Temple and Schur bounds for Fe₅ as a square pyramid

All 5 sites are Fe³⁺ (s = 5/2). H = Σ J Sᵢ·Sⱼ over 8 bonds (model values, cm⁻¹):
J = 40 on 1–5, 2–5, 3–5, 4–5
J = 22 on 2–3
J = 20 on 1–2, 1–4, 3–4
Bound E(S), the lowest energy of total spin S, and find the ground state's spin.

Bounds are rounded outwards (lower ones down, upper ones up), and the squared elements w and the terms of Schur's sum are rounded up. Errors and differences come from the printed numbers.

With S(…) summing spins, H is H₀ = 20 S(1,3)·S(2,4) + 40 S(1,2,3,4)·S₅ plus V = 2 S₂·S₃. If S(1,3), S(2,4) and S(1,2,3,4) have spins a, b and c, H₀ has Kambe's levels ε = −10 a(a+1) − 10 b(b+1) − 10 c(c+1) + 20 S(S+1) − 175. Also 2 S₂·S₃ ≥ −2×(5/2)×(5/2 + 1) = −17.5.

By Weyl, a sector's nth level is at least its nth ε − 17.5; ρ is this bound for n = 2. Its first Kambe state has ⟨H⟩ = η ≥ E, where each bond of V adds J × projection factors × the dot product of the groups it joins. V's squared elements w to other states follow from 6j symbols, and only nonzero ones are listed. Temple gives E ≥ η − Σw/(ρ − η) if η < ρ. The Schur complement gives E ≥ L if L < ρ and Σ w/(ε − 17.5 − L) ≤ η − L.

S = 3/2, 84 multiplets: (a, b, c) = (5, 5, 4) at ε = −900, (5, 5, 3) at −820, (4, 5, 4) at −800, (5, 4, 4) at −800, …
  η = −900 + 2×(1/2)×(1/2)×(−20) = −910, and ρ = −837.5.
  To (4, 5, 4) at −800: w = 2²×25/8 = 12.5
  To (5, 4, 4) at −800: w = 2²×25/8 = 12.5
  To (4, 4, 4) at −700: w = 2²×175/144 < 4.862
  Temple: E ≥ −910 − 29.862/72.5 ≥ −910.412.
  Schur: L = −910.295 works, as 12.5/92.795 + 12.5/92.795 + 4.862/192.795 ≤ 0.1348 + 0.1348 + 0.0253 = 0.2949 ≤ 0.295.

S = 5/2, 111 multiplets: (a, b, c) = (5, 5, 5) at ε = −900, (5, 5, 4) at −800, (4, 5, 5) at −800, (5, 4, 5) at −800, …
  η = −900 + 2×(1/2)×(1/2)×(−15) = −907.5, and ρ = −817.5.
  To (4, 5, 5) at −800: w = 2²×25/6 < 16.67
  To (5, 4, 5) at −800: w = 2²×25/6 < 16.67
  To (4, 4, 5) at −700: w = 2²×25/27 < 3.704
  Temple: E ≥ −907.5 − 37.044/90 ≥ −907.912.
  Schur: L = −907.889 works, as 16.67/90.389 + 16.67/90.389 + 3.704/190.389 ≤ 0.1845 + 0.1845 + 0.0195 = 0.3885 ≤ 0.389.

Diagonalization certifies −910.26432 ≤ E(3/2) ≤ −910.26431. Errors from that upper end, relative to η − E ≈ −910 + 910.26431 = 0.26431, with Schur and Ritz keeping the lowest Kambe states exactly:
  Weyl: ≥ −917.5 (2738%)
  Temple: ≥ −910.412 (56%)
  1 to 2 states: ≥ −910.295 (12%), ≤ −910 (100%)
  4 to 5 states: ≥ −910.2656 (0.49%), ≤ −910.244 (7.7%)
  10 states: ≥ −910.2655 (0.45%), ≤ −910.244 (7.7%)
  17 states: ≥ −910.26433 (<0.01%), ≤ −910.26417 (0.053%)

For other spins Weyl gives E(1/2) ≥ −897.5 from (5, 5, 3), E(7/2) ≥ −897.5 from (5, 5, 6), E(9/2) ≥ −857.5 from (5, 5, 7), and no less for the rest. So S = 3/2 is lowest, by between −907.889 + 910.26431 = 2.37531 and −907.5 + 910.26432 = 2.76432 cm⁻¹.